Strictly correlated electrons in Ba³⁺ 1s² (2s,2p)⁸ (3s,3p)⁸ 3d¹⁰ (4s,4p)⁸ 4d¹⁰ (5s,5p)⁷

In the continuum and atomic units, Ba³⁺ is given a spherical model density ρ by Slater's rules, with ζ rounded to two decimals. Each shell's radial distribution is ∝ r²ⁿ exp(−2ζr): 1s² has n = 1, ζ = 56 − 0.3 = 55.7; (2s,2p)⁸ has n = 2, ζ = (56 − 7·0.35 − 2·0.85)/2 → 25.93; (3s,3p)⁸ has n = 3, ζ = (56 − 7·0.35 − 8·0.85 − 2)/3 → 14.92; 3d¹⁰ has n = 3, ζ = (56 − 9·0.35 − 18)/3 → 11.62; (4s,4p)⁸ has n = 3.7, ζ = (56 − 7·0.35 − 18·0.85 − 10)/3.7 → 7.64; 4d¹⁰ has n = 3.7, ζ = (56 − 9·0.35 − 36)/3.7 → 4.55; (5s,5p)⁷ has n = 4, ζ = (56 − 6·0.35 − 18·0.85 − 28)/4 → 2.65. Pairs at distance d repel with w = 1/d. V is the least mean repulsion of any plan, a joint distribution of the 53 positions with density ρ.

Bounds on V and on integrals are rounded outwards (lower ones down, upper ones up), and percentages come from the printed numbers unless stated otherwise. The tangent's constant term is rounded down, and each ⟨1/r⟩_k is rounded up.

Per electron, the shells have
shell | ⟨1/r⟩ | ⟨r⟩ | ⟨r²⟩ | mean 1/d with itself and later shells
1s | 55.7 | 0.0269 | 0.000967 | 34.81, 12.65, 4.972, 3.873, 2.065, 1.230, 0.6625
2sp | 13.0 | 0.0964 | 0.0112 | 9.420, 4.836, 3.827, 2.064, 1.230, 0.6625
3sp | 4.97 | 0.235 | 0.0629 | 3.851, 3.334, 2.026, 1.227, 0.6625
3d | 3.87 | 0.301 | 0.104 | 3.000, 1.973, 1.222, 0.6624
4sp | 2.06 | 0.550 | 0.338 | 1.644, 1.162, 0.6596
4d | 1.23 | 0.923 | 0.954 | 0.9790, 0.6380
5sp | 0.662 | 1.70 | 3.20 | 0.5324
The Hartree energy is U = ½∬ρρ/d ≈ 2·34.81 + 16·12.65 + 16·4.972 + 20·3.873 + 16·2.065 + 20·1.230 + 14·0.6625 + 32·9.420 + 64·4.836 + 80·3.827 + 64·2.064 + 80·1.230 + 56·0.6625 + 32·3.851 + 80·3.334 + 64·2.026 + 80·1.227 + 56·0.6625 + 50·3.000 + 80·1.973 + 100·1.222 + 70·0.6624 + 32·1.644 + 80·1.162 + 56·0.6596 + 50·0.9790 + 70·0.6380 + 24.5·0.5324 ≈ 3101. The unrounded terms give 3101.024, which is used below.

For a closed-form bound, project each position stereographically to a unit vector X in four dimensions, with r = 0.21 on the equator. Then 1/d = cc′/|X − X′| for c² = 0.42/(0.0441 + r²). By its tangent in |X − X′|² near 1.45², 1/|X − X′| is at least 0.7064 + 0.328 X·X′. The pair sums are squares of Σc and ΣcX less self-terms, and a mean square is at least the squared mean. With ∫ρc ≥ 83.71, ∫ρc² ≤ 173.7 and |∫ρcX| ≥ 2.71, this gives V ≥ ½[0.7064(83.71² − 173.7) + 0.328(2.71² − 173.7)] ≥ 2386.

A simple plan puts electron k in the k-th concentric shell of unit charge, in a random direction. By Newton's theorem it sees the inner ones as central charges, so V ≤ Σ(k − 1)⟨1/r⟩_k ≤ 1·33.5 + 2·22.2 + 3·17.1 + 4·14.2 + 5·12.2 + 6·10.8 + 7·9.56 + 8·8.58 + 9·7.74 + 10·7.04 + 11·6.43 + 12·5.93 + 13·5.50 + 14·5.13 + 15·4.82 + 16·4.54 + 17·4.29 + 18·4.06 + 19·3.86 + 20·3.67 + 21·3.49 + 22·3.32 + 23·3.15 + 24·3.00 + 25·2.85 + 26·2.70 + 27·2.55 + 28·2.41 + 29·2.27 + 30·2.14 + 31·2.01 + 32·1.89 + 33·1.78 + 34·1.67 + 35·1.57 + 36·1.48 + 37·1.40 + 38·1.31 + 39·1.24 + 40·1.16 + 41·1.09 + 42·1.03 + 43·0.957 + 44·0.895 + 45·0.834 + 46·0.774 + 47·0.714 + 48·0.655 + 49·0.596 + 50·0.536 + 51·0.471 + 52·0.378 ≤ 2959.

Upper bounds. The mean number N(r) within r is 1, 2, … at r = 0.0229, 0.0381, 0.0525, 0.0651, 0.0765, 0.0877, 0.0990, 0.111, 0.123, 0.136, 0.149, 0.162, 0.176, 0.189, 0.202, 0.214, 0.227, 0.240, 0.253, 0.266, 0.280, 0.294, 0.310, 0.326, 0.343, 0.362, 0.382, 0.404, 0.428, 0.454, 0.483, 0.513, 0.546, 0.581, 0.618, 0.657, 0.698, 0.742, 0.788, 0.838, 0.891, 0.948, 1.01, 1.08, 1.16, 1.25, 1.35, 1.46, 1.60, 1.77, 1.98, 2.30. Cut ρ into 5300 thin shells of equal weight, deal them into 100 equally likely configurations, optimize each one's angles and rotate it at random. Placing electrons at N(r) = t, 1 + t, 2 + t, … for 0 < t < 1 gives V ≤ 2762.90, the zigzag t, 2 − t, 2 + t, 4 − t, 4 + t, … gives 2760.30, and annealing the deal gives 2759.14 (99 s).

Lower bounds. Suppose w ≥ g = u(r) + u(r′) + Σ_{l≤L} K_l(r, r′) P_l(cos θ) at all radii and mutual angles θ, where each kernel K_l is positive semidefinite. Summed over all pairs and self-pairs, its term is a sum of squared multipole moments, which average at least those of ρ (zero for l > 0). So V ≥ 52∫ρu + ½∬ρρK₀ − ½Σ∫ρK_l(r, r). A semidefinite program finds g in 22 radial splines, and interval arithmetic checks it everywhere, lowering it slightly where needed. Gaps to the best plan are relative to U − V ≈ 342:
L | unknowns | V ≥ | gap | time | g at r = r′ = 0.37
0 | 253 | 2091.61 | 195% | 8 s | 1.35
1 | 506 | 2603.57 | 45% | 16 s | 1.91 + 0.89 cos θ
2 | 759 | 2700.85 | 17% | 19 s | 2.08 + 1.14 cos θ + 0.41 P₂
3 | 1012 | 2742.48 | 4.9% | 26 s | 2.21 + 1.37 cos θ + 0.69 P₂ + 0.26 P₃
4 | 1265 | 2753.12 | 1.8% | 31 s | 2.27 + 1.49 cos θ + 0.84 P₂ + 0.39 P₃ + 0.12 P₄
6 | 1771 | 2756.65 | 0.73% | 44 s | 2.31 + 1.59 cos θ + 0.98 P₂ + 0.53 P₃ + 0.24 P₄ + 0.08 P₅ + 0.02 P₆
8 | 2277 | 2756.72 | 0.71% | 59 s | 2.31 + 1.58 cos θ + 0.97 P₂ + 0.52 P₃ + 0.23 P₄ + 0.08 P₅ + 0.02 P₆
Terms of g under 0.005 in size are left out.

So 2756.72 ≤ V ≤ 2759.14, and rounding outwards, −344.31 ≤ V − U ≤ −341.88. What follows is uncertified. In the best plan, multipole fluctuations account for 2% of the unrounded gap (l = 2), 3% (l = 3), 3% (l = 4), 3% (l = 5) and 3% (l = 6). The rest is any other l, w − g on the plan's pairs, and discretization. The point-charge-plus-continuum model of V − U, −1.451∫ρ^(4/3) + 0.005317∫|∇ρ|²/ρ^(4/3) ≈ −352.74 + 10.17 = −342.57, lies inside that bracket.

The bound's derivative approximates the Kantorovich potential v = δV/δρ; a trap −v would balance the repulsion. The last three columns are averages over the best plan, for an electron at r and for the count within r:
r | N(r) | ρ | v − v(2.9) | r² × outward force | distance to nearest neighbour | count's variance
0.0099 | 0.20 | 37099 | 237 | 0.05 | 0.045 | 0.2
0.017 | 0.61 | 17749 | 233 | 0.21 | 0.042 | 0.2
0.092 | 6.39 | 837 | 173 | 5.27 | 0.079 | 0.6
0.16 | 11.83 | 233 | 139 | 10.49 | 0.13 | 0.6
0.24 | 18.01 | 107 | 112 | 16.35 | 0.17 | 1.0
0.32 | 23.65 | 48 | 92.4 | 21.37 | 0.22 | 2.2
0.44 | 29.47 | 16 | 71.8 | 27.05 | 0.29 | 2.3
0.62 | 35.05 | 5.5 | 52.2 | 32.98 | 0.41 | 1.4
0.88 | 40.80 | 1.9 | 35.2 | 38.55 | 0.58 | 1.0
1.3 | 46.56 | 0.47 | 20.1 | 44.11 | 0.86 | 0.8
2.5 | 52.38 | 0.020 | 2.76 | 49.69 | 1.8 | 0.3
2.9 | 52.78 | 0.0057 | 0 | 50.61 | 2.1 | 0.2

How closely the rounded series for g follow w at r = r′ = 0.37:
θ | w | L = 1 | L = 2 | L = 4 | L = 8
15° | 10.35 | 2.77 | 3.55 | 4.86 | 5.34
30° | 5.22 | 2.68 | 3.32 | 4.21 | 4.43
45° | 3.53 | 2.54 | 2.99 | 3.42 | 3.45
60° | 2.70 | 2.36 | 2.60 | 2.70 | 2.70
75° | 2.22 | 2.14 | 2.21 | 2.20 | 2.21
90° | 1.91 | 1.91 | 1.88 | 1.90 | 1.91
105° | 1.70 | 1.68 | 1.62 | 1.70 | 1.70
120° | 1.56 | 1.47 | 1.46 | 1.56 | 1.56
150° | 1.40 | 1.14 | 1.35 | 1.38 | 1.39
180° | 1.35 | 1.02 | 1.35 | 1.35 | 1.35

Each program's dual is a relaxed pair distribution. In any plan 53 + 2⟨Σ_{i<j} P_l(cos θ)⟩ is a mean square, but these distributions need to keep it nonnegative only for l ≤ L:
l | L = 1 | L = 2 | L = 4 | L = 8 | plan
1 | 0.2 | 0.2 | 0.2 | 0.3 | 0.2
2 | −1294 | 1.6 | 1.4 | 1.1 | 1.6
3 | 128 | −1310 | 1.5 | 2.5 | 2.5
4 | 1047 | 825 | 6 | 15 | 15
5 | −39 | 32 | −561 | 22 | 19
6 | −745 | 925 | 493 | 59 | 82